Magnetization steps of spins 1/2 on a triangulated polyhedron with 14 vertices

All 14 sites have spin s = 1/2. H = Σ J Sᵢ·Sⱼ over 36 bonds:
J = 1 on the path 1–2–…–14, 1–3, 1–4, 1–5, 2–5, 2–6, 3–6, 3–9, 4–7, 4–9, 4–10, 5–7, 6–8, 6–9, 7–10, 7–11, 8–11, 8–13, 8–14, 9–13, 10–12, 10–13, 11–14, 12–14
Bound the lowest energy E(S) of each total spin. With M the total Sᶻ, which M are provably the ground state's in H − hM?

Bounds on E(S) are rounded outwards (lower ones down, upper ones up), and the largest ε is rounded up. Gaps, steps and percentages come from the printed numbers.

The polarized state has E(7) = 36×0.25 = 9. A magnon Σ uᵢS⁻ᵢ lowers this by ε if εuᵢ = Σⱼ J sⱼ(uᵢ − uⱼ). Here Σⱼ J sⱼ is 2 on {1,2,12,14}, 2.5 on {3,5,11,13} and 3 on {4,6…10}, which leads to ε(ε − 2)²(ε − 5/2)(ε − 3)(ε − 7/2)²(ε² − 6ε + 15/2)(ε² − 6ε + 17/2)(ε³ − (15/2)ε² + (31/2)ε − 13/2) = 0. The largest ε is the top root of ε² − 6ε + 15/2, just under 4.2248. Magnons are bosons whose hard cores and SᶻSᶻ repulsion (J > 0) only raise the energy, so E(7 − k) ≥ 9 − 4.2248k, and ε is the saturation field.

For S = 3, split H − (63/20)M into solvable pieces and their symmetry images, whose minima add up to a lower bound. S(A) sums the spins on the sites A, and a ⊗ b → c gives the sizes of two spins and of their sum. M′ is a piece's own M:
  (3/100) S₃·S(1,2,9) − (3/50)M′ is least at 1/2 ⊗ 3/2 → 1: (3/100)×(−5/4) − (3/50)×1 = −39/400; likewise S₅·S(1,2,7), S₁₁·S(7,12,14) and S₁₃·S(9,12,14)
  (3/50) S₄·S(1,7,9) − (3/25)M′ is least at 1/2 ⊗ 3/2 → 1: (3/50)×(−5/4) − (3/25)×1 = −39/200; likewise S₆·S(2,7,9), S₈·S(7,9,14) and S₁₀·S(7,9,12)
  (9/200) S₄·S(3,5,10) is least at 1/2 ⊗ 3/2 → 1: (9/200)×(−5/4) = −9/160; likewise S₆·S(3,5,8), S₈·S(6,11,13) and S₁₀·S(4,11,13)
  (1/4) S(1,2,3)² − (3/4)M′ is least at spin 1/2: (1/4)×(3/4) − (3/4)×(1/2) = −3/16; likewise S(1,2,5)², S(11,12,14)² and S(12,13,14)²
  (47/200) S(1,3,4)² − (141/200)M′ is least at spin 1/2: (47/200)×(3/4) − (141/200)×(1/2) = −141/800 [8 images]
  (97/400) S(3,4,9)² − (93/200)M′ is least at spin 1/2: (97/400)×(3/4) − (93/200)×(1/2) = −81/1600 [8 images]
  (91/400) S(4,7,10)² − (69/200)M′ is least at spin 1/2: (91/400)×(3/4) − (69/200)×(1/2) = −3/1600; likewise S(4,9,10)², S(6,7,8)² and S(6,8,9)²
Bonds in several pieces get their full J: 2×1/2 = 1 on 1–2; 1/2 + 47/100 + 3/100 = 1 on 1–3; 2×47/100 + 3/50 = 1 on 1–4; 97/200 + 47/100 + 9/200 = 1 on 3–4; 2×97/200 + 3/100 = 1 on 3–9; 97/200 + 91/200 + 3/50 = 1 on 4–7; 2×91/200 + 2×9/200 = 1 on 4–10 (and bonds equivalent by symmetry). The pieces' fields total 2×3/4 + 2×141/200 + 3/25 + 2×3/50 = 63/20 on 1, 2, 12, 14; 3/4 + 2×141/200 + 2×93/200 + 3/50 = 63/20 on 3, 5, 11, 13; 2×141/200 + 2×93/200 + 2×69/200 + 3/25 = 63/20 on 4, 6, 8, 10; 4×93/200 + 2×69/200 + 4×3/25 + 2×3/50 = 63/20 on 7, 9. Subtract the squares' s(s+1) terms, 5157/400. The sum is −4×39/400 − 4×39/200 − 4×9/160 − 4×3/16 − 8×141/800 − 8×81/1600 − 4×3/1600 − 5157/400 = −843/50, so at M = S, E(S) ≥ −843/50 + (63/20)S.

A moment bound minimizes ⟨H⟩ requiring only ⟨O†O⟩ ≥ 0 for spin polynomials O of a given degree, and that S² acts as S(S+1) in the moments used. From degree 2 it also uses two facts about a sector's lowest state: ⟨[H, Sᵢ·Sⱼ×Sₖ]⟩ = 0, and ⟨[O, [H, O]]⟩ ≥ 0 for O = Σ c Sᵢ·Sⱼ. At S = 3 the sizes are 22 (<0.1 s) and 487 (0.6 s) moments. Certified bounds on E(S), with the pieces retuned for each S:
S | multiplets | magnons ≥ | pieces ≥ | degree 1 ≥ | degree 2 ≥ | trial ≤
6 | 13 | 4.775 | 4.500 | −2.609 | 4.703 | 4.776
5 | 77 | 0.550 | 0.000 | −5.729 | 0.984 | 1.105
4 | 273 | −3.675 | −3.750 | −8.239 | −2.024 | −1.803
3 | 637 | −7.900 | −7.410 | −10.127 | −4.354 | −4.158
2 | 1001 | −12.124 | −9.000 | −11.421 | −6.052 | −5.672
1 | 1001 | −16.349 | −9.000 | −12.194 | −7.111 | −6.730
0 | 429 | −20.574 | −9.000 | −12.357 | −7.528 | −7.169

Relative to the spectrum's width, about 9 + 7.169 = 16.169, the worst gaps to the trial energies are 83% for magnons (at S = 0), 21% for pieces (at S = 2), 46% for degree 1 (at S = 6) and 2.4% for degree 2 (at S = 1).

M = S is lowest wherever its trial energy − hS is below the lower bound − hS′ of every other spin S′. That proves these steps below saturation:
  M = 0 between h = 0 and −7.111 + 7.169 = 0.058
  M = 3 between h = −4.158 + 6.052 = 1.894 and −2.024 + 4.158 = 2.134
  M = 4 between h = −1.803 + 4.354 = 2.551 and 0.984 + 1.803 = 2.787
  M = 5 between h = 1.105 + 2.024 = 3.129 and 4.775 − 1.105 = 3.67
  M = 6 between h = 4.776 − 0.984 = 3.792 and 9 − 4.776 = 4.224
The widest of these, at 5/7 of the full M, spans 13% of the saturation field. The table leaves M = 1 and 2 undecided.